Proving the ground-state spin of a seven-site cluster with 18 bonds as a hopping varies

The seven sites have one orbital each, and the 18 bonds are 1–2–…–7, 1–3, 1–4, 1–5, 1–6, 1–7, 2–4, 2–5, 2–6, 2–7, 3–5, 3–6 and 4–6. The Hamiltonian is H = −t Σ hᵢⱼ + U Σ nᵢ↑nᵢ↓, where hᵢⱼ = Σσ (c†ᵢσ cⱼσ + h.c.) hops along a bond. Here t = −1 and U = 6, so energies are in units of |t|.

Let H(λ) be this Hamiltonian with the hopping on 1–2 multiplied by λ. E(S) is the finite model's lowest energy with five electrons and total spin S. Which spin is lowest at each point of 0.6 ≤ λ ≤ 2.4?

Lower bounds are rounded down, intervals where the spin is proved are rounded inwards, and those that contain a crossing outwards. Percentages come from the printed intervals.

Values on a grid prove nothing in between, but each E is a minimum of functions linear in λ, and so is concave. It therefore lies above the chord through any two lower bounds, between their points, and below the straight line ⟨H(λ)⟩ of any one trial state, whose slope is that state's hopping energy on the scaled bonds per unit λ. The lower bounds below come from verified Cholesky factorizations (the numbers of multiplets are 224 for S = 3/2 and 21 for S = 5/2; 0.4 s in all), and the lines from the lowest state at each point, rounded upwards.

λ | E(3/2) ≥ | line above E(3/2) | E(5/2) ≥ | line above E(5/2) | other spins ≥
0.6 | −6.0690 | −6.5195 + 0.7512λ | −5.7449 | −5.5306 − 0.3568λ | −5.9365
0.9 | −5.8684 | −6.3838 + 0.5728λ | −5.8558 | −5.5109 − 0.383λ | −5.7240
1 | −5.8150 | −5.2982 − 0.5167λ | −5.8945 | −5.5022 − 0.3922λ | −5.6645
1.5 | −6.0961 | −5.1882 − 0.6051λ | −6.1028 | −5.4397 − 0.442λ | −5.9596
1.55 | −6.1265 | −5.1754 − 0.6135λ | −6.1251 | −5.4315 − 0.4473λ | −5.9920
2.4 | −6.7050 | −4.9235 − 0.7422λ | −6.5473 | −5.2282 − 0.5495λ | −6.6076

The lines above E(3/2) from λ = 1.55 and 2.4 meet at λ ≈ 1.9573, at a height of −6.3762. The nearest rival chord, under E(5/2), is at −6.3274 there and clears both ends too, so S = 3/2 on that whole interval. Between λ = 0.9 and 1, the chord under E(5/2) minus the line −6.3838 + 0.5728λ above E(3/2) goes from 0.01248 to −0.0835, which gives S = 3/2 from 0.9 up to 0.9130. Between λ = 1.5 and 1.55, the chord under E(3/2) minus the line −5.4397 − 0.442λ above E(5/2) goes from 0.0066 to −0.0017, which gives S = 5/2 from 1.5 up to 1.5397. The points were chosen one at a time, each near the middle of a long stretch that was still open. Using every interval's chords and the lines from its two ends, they decide this much:

point added | proved | share of the range left open
0.6 and 2.4 | S = 3/2 on (0.6, 0.71) and (2.14, 2.4) | 79%
1.5 | S = 3/2 on (0.6, 0.77) and (1.57, 2.4); S = 5/2 on (1.49, 1.52) | 43%
1 | S = 3/2 on (0.6, 0.887) and (1.563, 2.4); S = 5/2 on (0.923, 1.528) | 3.9%
0.9 | S = 3/2 on (0.6, 0.913) and (1.563, 2.4); S = 5/2 on (0.914, 1.528) | 2.0%
1.55 | S = 3/2 on (0.6, 0.913) and (1.5427, 2.4); S = 5/2 on (0.914, 1.5397) | 0.22%

The quartet and the sextet cross somewhere in 0.9130 ≤ λ ≤ 0.9140. At λ = 0.9 their lines' slopes are 0.5728 and −0.383, so raising λ favours the sextet. The sextet and the quartet cross somewhere in 1.5397 ≤ λ ≤ 1.5427. At λ = 1.55 their lines' slopes are −0.4473 and −0.6135, so raising λ favours the quartet.